The spatial extent of 3,4-dimethylenethiophene from density matrices under an energy cap

3,4-Dimethylenethiophene, C₆H₆S, is the planar ring S–CH–C(CH₂)–C(CH₂)–CH, numbered 1 to 5 in that order, with C6 on C3 and C7 on C4. The ring atoms lie on a circle in the yz plane, with z pointing from its centre to S1 and numbers increasing from +z towards +y, and outside bonds are radial (120° angles within substituents). Its bonds, and their symmetric copies, are S1–C2 = 1.67, C2–C3 = 1.45, C3–C4 = 1.51, C3–C6 = 1.36 and C–H = 1.09 Å. Ĥ is the Coulomb Hamiltonian of 8 π electrons (50 more are frozen) in 7 orbitals: π₁² π₂² π₃² π₄² of Hartree–Fock (RHF) in cc-pVDZ, and the 3 virtual π combinations closest to the STO-3G space. Its rounded integrals define a finite-basis problem, not the continuum one. Energies are in mEh, with totals counted from E(RHF) = −628.102 Eh. The Fock levels are π₁ −535 (33% on S1), π₂ −398 (34% on S1), π₃ −378 (19% each on C2 and C5), π₄ −224 (26% each on C2 and C5), π₅ 105 (26% on S1), π₆ 278 (17% each on C3 and C4) and π₇ 411 (32% each on C3 and C4). Percentages are uncertified weights of orbitals on atoms and, below, of vectors in excitations i → a of the RHF determinant (only the largest are listed).

ψ is the lowest of 254 ¹A₁ states (in C₂v), and A is the spatial extent, Σr² over the 8 active electrons, about the centre of nuclear charge (in a₀²). Operators are projected on these states. Enclose ⟨A⟩ in ψ by semidefinite programs over the 353 elements of the one- and two-electron density matrices, given the electron number N, the spin S and an upper bound U on the energy. Bounds are rounded outwards. Widths are taken from the printed bounds; other table entries, intermediate steps and diagnostics use unrounded values.

The one-electron matrix of A has the rounded eigenvalues 6.68, 6.75, 10.63, 12.17, 14.91, 22.54, 23.28. Filling the unrounded ones from either end with 4 pairs gives A₋ = 72.4 ≤ A ≤ A₊ = 145.9. Shell by shell, RHF gives 2×11.524 (π₁) + 2×14.567 (π₂) + 2×13.722 (π₃) + 2×17.404 (π₄) ≈ 114.43. Every state has ⟨O†O⟩ ≥ 0 for O ~ aa (D), a†a† (Q) and a†a (G), and ⟨O†O + OO†⟩ ≥ 0 for aaa (T1) and a†aa (T2). For O ~ a†a that keep its spin and spatial symmetry, the eigenstate ψ also obeys 9 Brillouin equations ⟨[Ĥ, O]⟩ = 0 (B) and, being the lowest, stability, ⟨[O†, [Ĥ, O]]⟩ ≥ 0 (St). So ⟨A⟩ lies between the extremes of A over all density matrices that pass these tests and have ⟨Ĥ⟩ ≤ U; no gap is needed. With U = −87.65, from full CI, verified dual solutions give these intervals, whose widths are in units of 0.473, the distance from RHF's 114.435 to the uncertified true 113.962:
conditions | largest block | seconds | energy ≥ | ⟨A⟩ | width
D and occupations ≤ 2 | 16 | 0.40 | −1993 | [72.4, 145.9] | 160
DQ | 16 | 0.53 | −225 | [103.4, 122.3] | 40
DQG | 25 | 1.2 | −99 | [110.5, 117.3] | 14
DQG + B | 25 | 1.0 | −99 | [113.0, 114.7] | 3.6
DQG + T1 + T2 | 172 | 25 | −88.00 | [113.3, 114.6] | 2.7
DQG + T1 + T2 + B | 172 | 26 | −88.00 | [113.82, 114.09] | 0.57

B removes 75% of the DQG width. It cannot raise the energy bound, since the relaxed set is closed under orbital rotations. T1 and T2 take the distance from that bound to U from 11.35 to 0.35, for which a square-root law predicts a width of 6.8×√(0.35/11.35) ≈ 1.2; it is 1.3. Keeping occupations between 0 and 2, DQG + B gives [112.5, 114.9] without D, [112.1, 115.5] without Q and [106.7, 117.1] without G.

On states of this N and S, with the squares O†O sorted by O's spin, the DQG certificates read, with rounded multipliers, A − 110.5 ⪰ 0.148(U − Ĥ) + squares, whose mean in ψ includes 39% from singlet G, 24% from singlet Q and 19% from triplet G; and 117.3 − A ⪰ 0.151(U − Ĥ) + squares, whose mean in ψ includes 42% from singlet G, 20% from triplet G and 20% from singlet Q. DQG's extreme one-electron density matrices (uncertified) differ most in:
element | of A | at the minimum | in ψ | at the maximum
π₂–π₆ | 5.44 | −0.091 | 0.002 | 0.093
π₃–π₇ | 5.26 | −0.078 | 0.002 | 0.067
π₄–π₇ | 4.5 | −0.053 | 0.0005 | 0.083
π₁–π₅ | 3.43 | −0.036 | 0.037 | 0.084
The minimum has |⟨[Ĥ, O]⟩| = 140 for the rotation of π₃ into π₇, and a violated doublet T2 condition, led by a†(π₃) a(π₃) a(π₅). The maximum has |⟨[Ĥ, O]⟩| = 130 for the rotation of π₂ into π₆, and a violated doublet T2 condition, led by a†(π₇) a(π₆) a(π₄).

Looser caps give these intervals, beside the extremes over genuine states under the same cap:
cap U | all ¹A₁ states (uncertified) | DQG | DQG + B | DQG + B + St
none | – | [72.4, 145.9] | [82.1, 132.6] | [96.7, 124.4]
0 (RHF) | [104.4, 123.7] | [103.8, 124.1] | [110.6, 116.9] | [110.6, 116.9]
−80.8 (CISD) | [111.3, 116.6] | [109.6, 118.2] | [112.7, 115.0] | [112.7, 115.0]
−87.65 (full CI) | [113.87, 114.06] | [110.5, 117.3] | [113.0, 114.7] | [113.0, 114.7]

Under the RHF and CISD caps, DQG + B gives a narrower interval than perfect knowledge of which density matrices belong to states would. With no cap, B and St leave 38% of DQG's interval, and B alone 69%. The RHF value, 114.435, is first excluded by DQG + T1 + T2 + B, and that proves that correlation in this space lowers ⟨A⟩ by 0.34 to 0.62 a₀².